A two-dimensional donor in a magnetic field: moment bounds

In effective atomic units H = ½(p + A)² − 1/r in the continuum plane, with A_φ = 0.25r and no spin. Enclose E, the lowest level that goes as e^(imφ) with m = −2.

Bounds are rounded outwards (lower ones down, upper ones up). Gaps and percentages come from the printed numbers.

The radial potential is 2/r² − 1/r − 0.5 + 0.03125r². Without the charge, the lowest radial function is g = r² exp(−0.125r²), at 0.25. Write E = 0.25 − b. Then b > 0, and dropping the r² term gives b ≤ 0.83.

The true radial function ψ is positive, so μⱼ = ∫rʲgψ dr are moments of a positive measure. Testing the equation against rʲg gives (b + 0.25j)μⱼ₊₁ = μⱼ + ½j(j + 4)μⱼ₋₁. From μ₀ = 1,
  μ₁ = 1/b
  μ₂ = (μ₁ + (5/2)μ₀)/(b + 0.25) = (4 + 10b)/[b(1 + 4b)]
  μ₃ = (μ₂ + 6μ₁)/(b + 0.5) = (20 + 68b)/[b(1 + 4b)(1 + 2b)]
  μ₄ = (μ₃ + (21/2)μ₂)/(b + 0.75) = (248 + 1028b + 840b²)/[b(1 + 4b)(1 + 2b)(3 + 4b)]
  μ₅ = (μ₄ + 16μ₃)/(b + 1) = (1208 + 5572b + 5192b²)/[b(1 + 4b)(1 + 2b)(3 + 4b)(1 + b)]
  μ₆ = (μ₅ + (45/2)μ₄)/(b + 1.25) = (27152 + 137128b + 188888b² + 75600b³)/[b(1 + 4b)(1 + 2b)(3 + 4b)(1 + b)(5 + 4b)]

So every Hankel determinant of the moments is positive. Each is cleared of positive factors here, and solved within the interval left so far.
  μ₀μ₂ − μ₁²: −1 + 10b² > 0, so b ≥ 0.31622.
  μ₁μ₃ − μ₂²: 1 + 9b + 3b² − 50b³ > 0, so b ≤ 0.50001.
  3×3, from μ₀ to μ₄: 10 + 43b − 404b² − 2052b³ + 976b⁴ + 13744b⁵ + 12800b⁶ > 0, so b ≥ 0.35326.
  3×3, from μ₁ to μ₅: 2 + 1153b + 13300b² + 42818b³ − 23224b⁴ − 352088b⁵ − 589680b⁶ − 300800b⁷ > 0, so b ≤ 0.36300.
  4×4, from μ₀ to μ₆: 4060 + 96828b + 911023b² + 3684504b³ + 8528b⁴ − 56690304b⁵ − 195055984b⁶ − 128048128b⁷ + 738730112b⁸ + 2155272192b⁹ + 2586554112b¹⁰ + 1501286400b¹¹ + 344064000b¹² > 0, so b ≥ 0.35718.

To illustrate, take b a little off the final result. At b = 0.355, μ₁ to μ₆ are 2.816901, 8.788267, 30.04640, 110.6997, 436.4887 and 1823.821, and the matrix from μ₀ has pivots 1.00, 0.853, 0.663 and −52. At b = 0.36, μ₁ to μ₇ are 2.77778, 8.65209, 29.4404, 108.367, 426.040, 1779.07 and 7828.09, and the matrix from μ₁ has pivots 2.78, 2.49, 2.50 and −130. So both are excluded.

Exact root isolation continues this, with abs(b) taken at the last upper bound:
last moment | degree in b | b ≥ | b ≤ | gap/abs(b) | seconds
μ₂ | 2 | 0.31 | 0.83 | 1.5 | <0.001
μ₃ | 3 | 0.31 | 0.51 | 0.56 | 0.001
μ₄ | 6 | 0.35 | 0.51 | 0.45 | 0.003
μ₅ | 7 | 0.3532 | 0.3630 | 0.027 | 0.003
μ₆ | 12 | 0.3571 | 0.3630 | 0.017 | 0.005
μ₇ | 14 | 0.35718 | 0.35789 | 0.0020 | 0.007
μ₈ | 20 | 0.35753 | 0.35789 | 0.0010 | 0.01
μ₉ | 22 | 0.357530 | 0.357584 | 1.5e-4 | 0.02
μ₁₀ | 30 | 0.357559 | 0.357584 | 7.0e-5 | 0.03
μ₁₁ | 33 | 0.3575592 | 0.3575634 | 1.2e-5 | 0.05
μ₁₂ | 42 | 0.3575615 | 0.3575634 | 5.3e-6 | 0.1
μ₁₃ | 45 | 0.35756159 | 0.35756190 | 8.7e-7 | 0.1
So −0.10756190 ≤ E ≤ −0.10756159. First-order theory gives b ≈ √0.25·Γ(5/2)/Γ(3) ≈ 0.3323, which understates the binding by 7.1%.